Checking a proposed bound for nine Pauli strings on three qubits

Each site has a spin ½ with Pauli matrices X, Y, Z, and a string is a product of these. A bound on the lowest eigenvalue E₀ is claimed by adding the numbered lines. Is the proof sound, and is the claim true?
  (a) H = 2Z₁X₂ − 3Y₁X₂ − X₁Z₂ + 3X₁Y₂ + 2X₁X₃ − 2Z₁Z₃ + 3X₂X₃ + 3Z₂X₃ + Y₁Z₂X₃
    (1) 2Z₁X₂ − 3Y₁X₂ + 2X₁X₃ ≥ −√17, as these anticommute
    (2) −X₁Z₂ + Y₁Z₂X₃ ≥ −√2, as these anticommute
    (3) 3X₁Y₂ + 3X₂X₃ + 3Z₂X₃ − 2Z₁Z₃ ≥ −√31, as these anticommute
    Claim: E₀ ≥ −√2 − √17 − √31
  (b) H = −Z₁X₂ − Y₁X₂ − X₁Z₂ − X₁Y₂ + X₁X₃ − 3Z₁Z₃ + X₂X₃ − Z₂X₃ − 2Y₁Z₂X₃
    (1) −X₁Z₂ + X₁X₃ − Z₂X₃ ≥ −1, as the strings commute, and their product keeps the three terms from all being negative
    (2) −Z₁X₂ ≥ −1
    (3) −Y₁X₂ − 2Y₁Z₂X₃ ≥ −2, as when one string is ±1 the rest have mean 0
    (4) −X₁Y₂ + X₂X₃ − 3Z₁Z₃ ≥ −√11, as these anticommute
    Claim: E₀ ≥ −4 − √11
  (c) H = −Z₁X₂ − 2Y₁X₂ + 4X₁Z₂ − 2X₁Y₂ − 4X₁X₃ − 2Z₁Z₃ − X₂X₃ − Z₂X₃ − Y₁Z₂X₃
    (1) 4X₁Z₂ − 4X₁X₃ − Z₂X₃ ≥ −7, as one term is frustrated
    (2) −Z₁X₂ − 2Y₁X₂ − Y₁Z₂X₃ ≥ −√6, as these anticommute
    (3) −2X₁Y₂ − X₂X₃ − 2Z₁Z₃ ≥ −3, as these anticommute
    Claim: E₀ ≥ −10 − √6

Proved bounds are rounded outwards (lower ones down, upper ones up). Percentages come from the rounded numbers as printed.

(a) Line by line:
(1) (2Z₁X₂ − 3Y₁X₂ + 2X₁X₃)² = 17, so the minimum is −√17.
(2) (−X₁Z₂ + Y₁Z₂X₃)² = 2, so the minimum is −√2.
(3) (3X₁Y₂ + 3X₂X₃ + 3Z₂X₃ − 2Z₁Z₃)² = 31, so the minimum is −√31.
The left sides add up to H. So the proof is sound, and E₀ ≥ −√2 − √17 − √31 ≥ −11.1051.

For an upper bound, take the state (unnormalized, with Z = 1 on ↑):
  (2 − 4i)|↑↑↑⟩ + (−1 − i)|↑↑↓⟩ + (−1 + 5i)|↑↓↑⟩ + (−1 + 6i)|↑↓↓⟩ − 6|↓↑↓⟩ + (1 − 2i)|↓↓↑⟩ + (−1 − 3i)|↓↓↓⟩ on sites 1, 2 and 3, with ⟨X₁Y₂⟩ = ⟨Z₂X₃⟩ = −1/2, ⟨X₁Z₂⟩ = 1/2, ⟨X₁X₃⟩ = −39/68, ⟨Y₁X₂⟩ = 19/34, ⟨Z₁X₂⟩ = −33/68, ⟨Z₁Z₃⟩ = 6/17, ⟨X₂X₃⟩ = −9/17, ⟨Y₁Z₂X₃⟩ = −7/17
This gives ⟨H⟩ = 2·(−33/68) − 3·(19/34) − 1/2 + 3·(−1/2) + 2·(−39/68) − 2·(6/17) + 3·(−9/17) + 3·(−1/2) − 7/17 = −10.

Hence −11.1051 ≤ E₀ ≤ −10, a gap of 11% of the trial energy's depth below the spectrum's mean (at 0). Numerically (uncertified) E₀ ≈ −10.0597, so the lower bound has 95% of the slack.

(b) Line by line:
(1) (−X₁Z₂)(X₁X₃) = −Z₂X₃, so when the first two terms are negative the third is positive. The cheapest term to give up leaves −1.
(2) (−Z₁X₂)² = 1, so the minimum is −1.
(3) (−Y₁X₂ − 2Y₁Z₂X₃)² = 5, so the minimum is −√5, not −2. It is reached where no one string is ±1.
(4) (−X₁Y₂ + X₂X₃ − 3Z₁Z₃)² = 11, so the minimum is −√11.
The left sides add up to H. With line (3) corrected, the argument proves only E₀ ≥ −1 − 1 − √5 − √11 = −2 − √5 − √11 ≥ −7.5527, against the claimed −4 − √11 ≈ −7.3166.

For an upper bound, take the state:
  (1 − 6i)|↑↑↑⟩ + 2i|↑↑↓⟩ + (2 − 7i)|↑↓↑⟩ + 2i|↑↓↓⟩ + (1 − i)|↓↑↑⟩ + (5 + 2i)|↓↑↓⟩ + 2|↓↓↑⟩ − 7|↓↓↓⟩ on sites 1, 2 and 3, with ⟨X₁Y₂⟩ = 31/91, ⟨X₁Z₂⟩ = 1/13, ⟨X₁X₃⟩ = ⟨X₂X₃⟩ = −23/91, ⟨Y₁X₂⟩ = 3/13, ⟨Z₁X₂⟩ = 81/91, ⟨Z₁Z₃⟩ = 11/13, ⟨Z₂X₃⟩ = 19/91, ⟨Y₁Z₂X₃⟩ = 83/91
This gives ⟨H⟩ = −81/91 − 3/13 − 1/13 − 31/91 − 23/91 − 3·(11/13) − 23/91 − 19/91 − 2·(83/91) = −86/13 ≤ −6.6153. That does not contradict the claim.

On any set of mutually anticommuting strings P, Σ⟨P⟩² ≤ 1, because the operator Σ⟨P⟩P has the mean Σ⟨P⟩² and squares to that same number. These inequalities can be added with weights. The weighted sets
  1 × {Z₁X₂, Y₁X₂, Z₂X₃}
  2 × {Y₁X₂, X₁X₃, Y₁Z₂X₃}
  2 × {X₁Z₂, X₁Y₂, Z₁Z₃, X₂X₃}
  1 × {X₁Y₂, Z₁Z₃, X₂X₃, Z₂X₃}
add up to ⟨Z₁X₂⟩² + 3⟨Y₁X₂⟩² + 2⟨X₁Z₂⟩² + 3⟨X₁Y₂⟩² + 2⟨X₁X₃⟩² + 3⟨Z₁Z₃⟩² + 3⟨X₂X₃⟩² + 2⟨Z₂X₃⟩² + 2⟨Y₁Z₂X₃⟩² ≤ 6. By Cauchy–Schwarz, with each squared coupling divided by its coefficient in that sum,
  ⟨H⟩² ≤ 6·(1 + 1/3 + 1/2 + 1/3 + 1/2 + 9/3 + 1/3 + 1/2 + 4/2) = 51,
so E₀ ≥ −√51 ≥ −7.1415. The claim is true, though its proof was not sound.

Hence −7.1415 ≤ E₀ ≤ −6.6153, a gap of 8.0% of the trial energy's depth below the spectrum's mean (at 0). Numerically E₀ ≈ −6.6719, so the lower bound has 89% of the slack.

(c) Line by line:
(1) (X₁Z₂)(−X₁X₃) = −Z₂X₃, so when the first two terms are negative the third is positive. The cheapest term to give up leaves −7.
(2) Z₁X₂ and Y₁Z₂X₃ commute, and leave the cross term 2(−Z₁X₂)(−Y₁Z₂X₃) = −2X₁Y₂X₃. The square is 6 − 2X₁Y₂X₃, so the minimum is −2√2, not −√6.
(3) (−2X₁Y₂ − X₂X₃ − 2Z₁Z₃)² = 9, so the minimum is −3.
The left sides add up to H. With line (2) corrected, the argument proves only E₀ ≥ −7 − 2√2 − 3 = −10 − 2√2 ≥ −12.8285, against the claimed −10 − √6 ≈ −12.4495.

For an upper bound, take the state:
  6|↑↑↑⟩ + (−3 − 2i)|↑↑↓⟩ + (3 − i)|↑↓↑⟩ + (1 − i)|↑↓↓⟩ + (−3 − i)|↓↑↑⟩ + (5 + 3i)|↓↑↓⟩ + (2 + 2i)|↓↓↑⟩ + (2 − 4i)|↓↓↓⟩ on sites 1, 2 and 3, with ⟨X₁Y₂⟩ = 52/133, ⟨X₁Z₂⟩ = −14/19, ⟨X₁X₃⟩ = 102/133, ⟨Y₁X₂⟩ = 60/133, ⟨Z₁X₂⟩ = 54/133, ⟨Z₁Z₃⟩ = 67/133, ⟨X₂X₃⟩ = 26/133, ⟨Z₂X₃⟩ = −72/133, ⟨Y₁Z₂X₃⟩ = 6/19
This gives ⟨H⟩ = −54/133 − 2·(60/133) + 4·(−14/19) − 2·(52/133) − 4·(102/133) − 2·(67/133) − 26/133 + 72/133 − 6/19 = −1208/133 ≤ −9.0827. That does not contradict the claim.

The weighted sets
  2 × {Z₁X₂, Y₁X₂, X₁X₃}
  2 × {Y₁X₂, X₁X₃, Y₁Z₂X₃}
  4 × {X₁Z₂, X₁Y₂, Z₁Z₃, X₂X₃}
  1 × {X₁Y₂, Z₁Z₃, X₂X₃, Z₂X₃}
add up to 2⟨Z₁X₂⟩² + 4⟨Y₁X₂⟩² + 4⟨X₁Z₂⟩² + 5⟨X₁Y₂⟩² + 4⟨X₁X₃⟩² + 5⟨Z₁Z₃⟩² + 5⟨X₂X₃⟩² + ⟨Z₂X₃⟩² + 2⟨Y₁Z₂X₃⟩² ≤ 9. By Cauchy–Schwarz,
  ⟨H⟩² ≤ 9·(1/2 + 4/4 + 16/4 + 4/5 + 16/4 + 4/5 + 1/5 + 1 + 1/2) = 576/5,
so E₀ ≥ −24√5/5 ≥ −10.7332. The claim is true, though its proof was not sound.

Hence −10.7332 ≤ E₀ ≤ −9.0827, a gap of 18% of the trial energy's depth below the spectrum's mean (at 0). Numerically E₀ ≈ −9.1435, so the lower bound has 96% of the slack.